From DQG towards DQG+T1+T2, one inequality at a time: cyclic P₃⁺, (8e, 6o)

The model geometry is D3h, with these bond lengths in Å: P1–P2, P1–P3, P2–P3 2.11. H is the Coulomb Hamiltonian of 8 electrons in the 6 natural orbitals of a ¹A₁ CASSCF/cc-pVTZ solution, with 18 inner orbitals (9 a₁, 1 a₂, 2 b₁, 6 b₂) kept full. This finite model is defined by its integrals in double precision, and its lower bounds say nothing about the continuum.

Orbitals (C2v labels; main atomic weights):
1 (a₁): mainly s; P2/P3 3s 73%, P2/P3 3p 20%
2 (b₂): mainly s; P2/P3 3s 78%, P2/P3 3p 12%
3 (a₁): on P1; P1 3s 58%, P1 3p 34%
4 (b₁): π(P–P); P2/P3 3p 67%, P1 3p 29%
5 (a₂): π*(P2–P3); P2/P3 3p 96%
6 (b₁): π*(P1–P2, P1–P3); P1 3p 63%, P2/P3 3p 21%, non-valence 16%

The determinant Φ with occupations |222200⟩ lies at −1021.9804 hartree. E is H's lowest singlet eigenvalue, in millihartree (mEh) from there, and −E will be called the correlation energy. Starting from the DQG lower bound, how much does each short violated inequality of type T1 or T2 buy?

Energy bounds are rounded outwards (lower ones down, upper ones up). The gaps and percentages that follow come from the printed numbers.

⟨H⟩ is linear in the one- and two-electron density matrices (the moments), so its minimum under conditions that every state obeys is a lower bound, here certified in interval arithmetic. The minimizing moments are called the optimum. With annihilators a, occupations n = a†a and their total N, ⟨B†B⟩ ≥ 0 for any linear combination B of monomials aa (D), a†a† (Q) or a†a (G). For aaa (T1) or a†aa (T2), the three-electron terms cancel in ⟨B†B + BB†⟩ ≥ 0. The moments are spin-invariant, and obey the sum rules ⟨X(N − 8)⟩ = ⟨XS_z⟩ = 0 for X = 1 or a†a.

Full CI (33 ¹A₁ functions) gives a state Ψ with the leading weights |222200⟩ 0.947, |222020⟩ 0.023, |220202⟩ 0.021, |202220⟩ 0.0025, |222002⟩ 0.0025, |022220⟩ 0.0013 and occupations 1.996, 1.993, 1.956, 1.948, 0.057, 0.050. Ψ proves E ≤ −35.4148 and is numerically exact, so a lower bound's gap to that is its own slack. DQG gives E ≥ −38.32, a gap of 8.2% of the correlation energy, and DQG+T1+T2 gives E ≥ −35.4361 (0.060%, in 0.7 s). Each step below finds a few monomials that expose a violation in the last optimum, imposes the condition on all their combinations (a small block of its matrix), and minimizes again. Progress is given as a share of the way from DQG to DQG+T1+T2. Moments are uncertified, and those of the DQG optimum include the occupations 1.994, 1.990, 1.948, 1.942, 0.066, 0.059.

Step 1. The optimum violates T2 on orbitals 3 [on P1], 4 [π(P–P)] and 5 [π*(P2–P3)]. Take B₁ = a†₅↓a₄↑a₃↑, B₂ = a†₄↓a₅↑a₃↑ and B₃ = a†₃↓a₅↑a₄↑ (braces are anticommutators).
rounded mean of | Ψ | DQG
{B₁†, B₁} = n₃↑n₄↑(1−n₅↓) + (1−n₃↑)(1−n₄↑)n₅↓ = n₅↓ + n₃↑n₄↑ − n₃↑n₅↓ − n₄↑n₅↓ | 0.949 | 0.963
{B₂†, B₂} = n₃↑(1−n₄↓)n₅↑ + (1−n₃↑)n₄↓(1−n₅↑) | 0.044 | 0.029
{B₃†, B₃} = (1−n₃↓)n₄↑n₅↑ + n₃↓(1−n₄↑)(1−n₅↑) | 0.003 | 0.002
{B₁†, B₂} = −[n₃↑ + (1−n₃↑)]a†₄↑a†₄↓a₅↓a₅↑ = −a†₄↑a†₄↓a₅↓a₅↑ | 0.150 | 0.154
{B₁†, B₃} = [n₄↑ + (1−n₄↑)]a†₃↑a†₃↓a₅↓a₅↑ = a†₃↑a†₃↓a₅↓a₅↑ | 0.003 | 0.014
{B₂†, B₃} = −[n₅↑ + (1−n₅↑)]a†₃↑a†₃↓a₄↓a₄↑ = −a†₃↑a†₃↓a₄↓a₄↑ | −0.007 | −0.008
For B = B₁ − 4B₂ − 5B₃, the last column gives ⟨B†B + BB†⟩ = 0.963 + 16×0.029 + 25×0.002 − 8×0.154 − 10×0.014 − 40×0.008 = −0.215, against 0.218 in Ψ. Then E ≥ −37.72, up by 0.60, and 21% of the way.

Step 2. The optimum violates T2 on orbitals 4 [π(P–P)], 5 [π*(P2–P3)] and 6 [π*(P1–P2, P1–P3)]. Take B₁ = a†₆↓a₅↑a₄↑ and B₂ = a†₄↓a₅↑a₄↑.
rounded mean of | Ψ | after step 1
{B₁†, B₁} = n₄↑n₅↑(1−n₆↓) + (1−n₄↑)(1−n₅↑)n₆↓ = n₆↓ + n₄↑n₅↑ − n₄↑n₆↓ − n₅↑n₆↓ | 0.0066 | 0.0030
{B₂†, B₂} = n₄↑(1−n₄↓)n₅↑ + (1−n₄↑)n₄↓(1−n₅↑) | 0.0002 | 0.0003
{B₁†, B₂} = −[n₄↑n₅↑ − (1−n₄↑)(1−n₅↑)]a†₄↓a₆↓ = (1 − n₄↑ − n₅↑)a†₄↓a₆↓ | −0.0003 | −0.0042
In the last column the cross term's size exceeds the Cauchy–Schwarz limit √(0.0030×0.0003) = 0.0009. For B = B₁ + B₂, ⟨B†B + BB†⟩ = 0.0030 + 0.0003 − 2×0.0042 = −0.0051, against 0.0062 in Ψ. Then E ≥ −37.34, up by 0.38, and 34% of the way.

Step 3. The optimum violates T2 on orbitals 4 [π(P–P)], 5 [π*(P2–P3)] and 6 [π*(P1–P2, P1–P3)]. Take B₁ = a†₆↓a₆↑a₄↑ and B₂ = a†₅↓a₆↑a₅↑.
rounded mean of | Ψ | after step 2
{B₁†, B₁} = n₄↑n₆↑(1−n₆↓) + (1−n₄↑)(1−n₆↑)n₆↓ = n₆↓ + n₄↑n₆↑ − n₄↑n₆↓ − n₆↑n₆↓ | 0.0008 | 0.0010
{B₂†, B₂} = n₅↑(1−n₅↓)n₆↑ + (1−n₅↑)n₅↓(1−n₆↑) | 0.0001 | 0.0009
{B₁†, B₂} = −[n₆↑ + (1−n₆↑)]a†₄↑a†₅↓a₆↓a₅↑ = −a†₄↑a†₅↓a₆↓a₅↑ | −0.0001 | −0.0024
In the last column the cross term's size exceeds the Cauchy–Schwarz limit √(0.0010×0.0009) = 0.0009. For B = B₁ + B₂, ⟨B†B + BB†⟩ = 0.0010 + 0.0009 − 2×0.0024 = −0.0029, against 0.0007 in Ψ. Then E ≥ −37.18, up by 0.16, and 40% of the way.

Step 4. The optimum violates T2 on orbitals 3 [on P1], 5 [π*(P2–P3)] and 6 [π*(P1–P2, P1–P3)]. Take B₁ = a†₃↓a₆↑a₅↑, B₂ = a†₆↓a₅↑a₃↑ and B₃ = a†₅↓a₆↑a₃↑.
rounded mean of | Ψ | after step 3
{B₁†, B₁} = (1−n₃↓)n₅↑n₆↑ + n₃↓(1−n₅↑)(1−n₆↑) = n₃↓ − n₃↓n₅↑ − n₃↓n₆↑ + n₅↑n₆↑ | 0.9478 | 0.9538
{B₂†, B₂} = n₃↑n₅↑(1−n₆↓) + (1−n₃↑)(1−n₅↑)n₆↓ | 0.0476 | 0.0412
{B₃†, B₃} = n₃↑(1−n₅↓)n₆↑ + (1−n₃↑)n₅↓(1−n₆↑) | 0.0028 | 0.0009
{B₁†, B₂} = [n₅↑ + (1−n₅↑)]a†₆↑a†₆↓a₃↓a₃↑ = a†₆↑a†₆↓a₃↓a₃↑ | −0.1447 | −0.1496
{B₁†, B₃} = −[n₆↑ + (1−n₆↑)]a†₅↑a†₅↓a₃↓a₃↑ = −a†₅↑a†₅↓a₃↓a₃↑ | −0.0031 | −0.0036
{B₂†, B₃} = −[n₃↑ + (1−n₃↑)]a†₅↑a†₅↓a₆↓a₆↑ = −a†₅↑a†₅↓a₆↓a₆↑ | −0.0072 | −0.0077
For B = B₁ + 4B₂ + 10B₃, the last column gives ⟨B†B + BB†⟩ = 0.9538 + 16×0.0412 + 100×0.0009 − 8×0.1496 − 20×0.0036 − 80×0.0077 = −0.1818, against 0.1938 in Ψ. Then E ≥ −36.98, up by 0.20, and 46% of the way.

Step 5. The optimum violates T2 on orbitals 3 [on P1], 4 [π(P–P)] and 6 [π*(P1–P2, P1–P3)]. Take B₁ = a†₆↓a₄↑a₃↑, B₂ = a†₄↓a₆↑a₃↑ and B₃ = a†₆↓a₆↑a₃↑.
rounded mean of | Ψ | after step 4
{B₁†, B₁} = n₃↑n₄↑(1−n₆↓) + (1−n₃↑)(1−n₄↑)n₆↓ = n₆↓ + n₃↑n₄↑ − n₃↑n₆↓ − n₄↑n₆↓ | 0.9521 | 0.9535
{B₂†, B₂} = n₃↑(1−n₄↓)n₆↑ + (1−n₃↑)n₄↓(1−n₆↑) | 0.0027 | 0.0026
{B₃†, B₃} = n₃↑n₆↑(1−n₆↓) + (1−n₃↑)(1−n₆↑)n₆↓ | 0.0008 | 0.0009
{B₁†, B₂} = −[n₃↑ + (1−n₃↑)]a†₄↑a†₄↓a₆↓a₆↑ = −a†₄↑a†₄↓a₆↓a₆↑ | 0.0492 | 0.0552
{B₁†, B₃} = [n₃↑(1−n₆↓) − (1−n₃↑)n₆↓]a†₄↑a₆↑ = (n₃↑ − n₆↓)a†₄↑a₆↑ | −0.0005 | −0.0086
{B₂†, B₃} = −[n₃↑n₆↑ − (1−n₃↑)(1−n₆↑)]a†₆↓a₄↓ = (1 − n₃↑ − n₆↑)a†₆↓a₄↓ | 0.0001 | 0.0024
For B = B₁ − 10B₂ + 8B₃, the last column gives ⟨B†B + BB†⟩ = 0.9535 + 100×0.0026 + 64×0.0009 − 20×0.0552 − 16×0.0086 − 160×0.0024 = −0.3545, against 0.2653 in Ψ. Then E ≥ −36.19, up by 0.79, and 74% of the way.

Step 6. The optimum violates T2 on orbitals 4 [π(P–P)], 5 [π*(P2–P3)] and 6 [π*(P1–P2, P1–P3)]. Take B₁ = a†₅↓a₆↑a₄↑ and B₂ = a†₄↓a₅↑a₄↑.
rounded mean of | Ψ | after step 5
{B₁†, B₁} = n₄↑(1−n₅↓)n₆↑ + (1−n₄↑)n₅↓(1−n₆↑) = n₅↓ − n₄↑n₅↓ + n₄↑n₆↑ − n₅↓n₆↑ | 0.04383 | 0.04364
{B₂†, B₂} = n₄↑(1−n₄↓)n₅↑ + (1−n₄↑)n₄↓(1−n₅↑) | 0.00016 | 0.00011
{B₁†, B₂} = [n₄↑ + (1−n₄↑)]a†₄↓a†₆↑a₅↓a₅↑ = a†₄↓a†₆↑a₅↓a₅↑ | −0.00170 | −0.00424
In the last column the cross term's size exceeds the Cauchy–Schwarz limit √(0.04364×0.00011) = 0.00219. For B = B₁ + 7B₂, ⟨B†B + BB†⟩ = 0.04364 + 49×0.00011 − 14×0.00424 = −0.01033, against 0.02787 in Ψ. Then E ≥ −36.17, up by 0.02, and 75% of the way.

Step 7. The optimum violates T1 on orbitals 3 [on P1], 4 [π(P–P)] and 6 [π*(P1–P2, P1–P3)]. Take B₁ = a₄↓a₄↑a₃↑, B₂ = a₆↓a₆↑a₃↑ and B₃ = a₆↑a₄↓a₃↑.
rounded mean of | Ψ | after step 6
{B₁†, B₁} = n₃↑n₄↑n₄↓ + (1−n₃↑)(1−n₄↑)(1−n₄↓) = 1 − n₃↑ − n₄↑ − n₄↓ + n₃↑n₄↑ + n₃↑n₄↓ + n₄↑n₄↓ | 0.95297 | 0.95213
{B₂†, B₂} = n₃↑n₆↑n₆↓ + (1−n₃↑)(1−n₆↑)(1−n₆↓) | 0.00271 | 0.00288
{B₃†, B₃} = n₃↑n₄↓n₆↑ + (1−n₃↑)(1−n₄↓)(1−n₆↑) | 0.00080 | 0.00069
{B₁†, B₂} = [n₃↑ + (1−n₃↑)]a†₄↑a†₄↓a₆↓a₆↑ = a†₄↑a†₄↓a₆↓a₆↑ | −0.04917 | −0.05310
{B₁†, B₃} = −[n₃↑n₄↓ − (1−n₃↑)(1−n₄↓)]a†₄↑a₆↑ = (1 − n₃↑ − n₄↓)a†₄↑a₆↑ | 0.00061 | 0.00185
{B₂†, B₃} = −[n₃↑n₆↑ − (1−n₃↑)(1−n₆↑)]a†₆↓a₄↓ = (1 − n₃↑ − n₆↑)a†₆↓a₄↓ | 0.00013 | 0.00062
For B = B₁ + 14B₂ − 8B₃, the last column gives ⟨B†B + BB†⟩ = 0.95213 + 196×0.00288 + 64×0.00069 − 28×0.05310 − 16×0.00185 − 224×0.00062 = −0.09451, against 0.11969 in Ψ. Then E ≥ −36.13, up by 0.04, and 76% of the way.

Step 8. The optimum violates T2 on orbitals 4 [π(P–P)], 5 [π*(P2–P3)] and 6 [π*(P1–P2, P1–P3)]. Take B₁ = a†₅↓a₆↑a₄↑, B₂ = a†₆↓a₅↑a₄↑ and B₃ = a†₄↓a₅↑a₄↑.
rounded mean of | Ψ | after step 7
{B₁†, B₁} = n₄↑(1−n₅↓)n₆↑ + (1−n₄↑)n₅↓(1−n₆↑) = n₅↓ − n₄↑n₅↓ + n₄↑n₆↑ − n₅↓n₆↑ | 0.04383 | 0.04332
{B₂†, B₂} = n₄↑n₅↑(1−n₆↓) + (1−n₄↑)(1−n₅↑)n₆↓ | 0.00659 | 0.00595
{B₃†, B₃} = n₄↑(1−n₄↓)n₅↑ + (1−n₄↑)n₄↓(1−n₅↑) | 0.00016 | 0.00024
{B₁†, B₂} = −[n₄↑ + (1−n₄↑)]a†₆↑a†₆↓a₅↓a₅↑ = −a†₆↑a†₆↓a₅↓a₅↑ | −0.00722 | −0.00699
{B₁†, B₃} = [n₄↑ + (1−n₄↑)]a†₄↓a†₆↑a₅↓a₅↑ = a†₄↓a†₆↑a₅↓a₅↑ | −0.00170 | −0.00321
{B₂†, B₃} = −[n₄↑n₅↑ − (1−n₄↑)(1−n₅↑)]a†₄↓a₆↓ = (1 − n₄↑ − n₅↑)a†₄↓a₆↓ | −0.00028 | −0.00119
For B = B₁ + 2B₂ + 5B₃, the last column gives ⟨B†B + BB†⟩ = 0.04332 + 4×0.00595 + 25×0.00024 − 4×0.00699 − 10×0.00321 − 20×0.00119 = −0.01074, against 0.02271 in Ψ. Then E ≥ −36.02, up by 0.11, and 80% of the way.

Some later steps, taken in the same way:
step | type | the block's lowest eigenvalue | E ≥ | of the way | gap over −E
10 | T2 | −0.00025 | −36.00 | 80% | 1.7%
15 | T2 | −0.00027 | −35.93 | 83% | 1.5%
20 | T2 | −0.00015 | −35.91 | 84% | 1.4%
30 | T2 | −0.000068 | −35.87 | 85% | 1.3%
39 | T2 | −0.000004 | −35.86 | 85% | 1.3%

At step 10, withdrawing the block of step 1, 2, 3, 4, 5, 6, 7 or 8 would cost under 0.01, under 0.01, under 0.01, 0.03, 0.22, under 0.01, 0.05 or 0.12 mEh. After step 39 the search finds nothing more to add. After step 39, the whole matrices still have an eigenvalue of −0.00070 in T1 and −0.00081 in T2.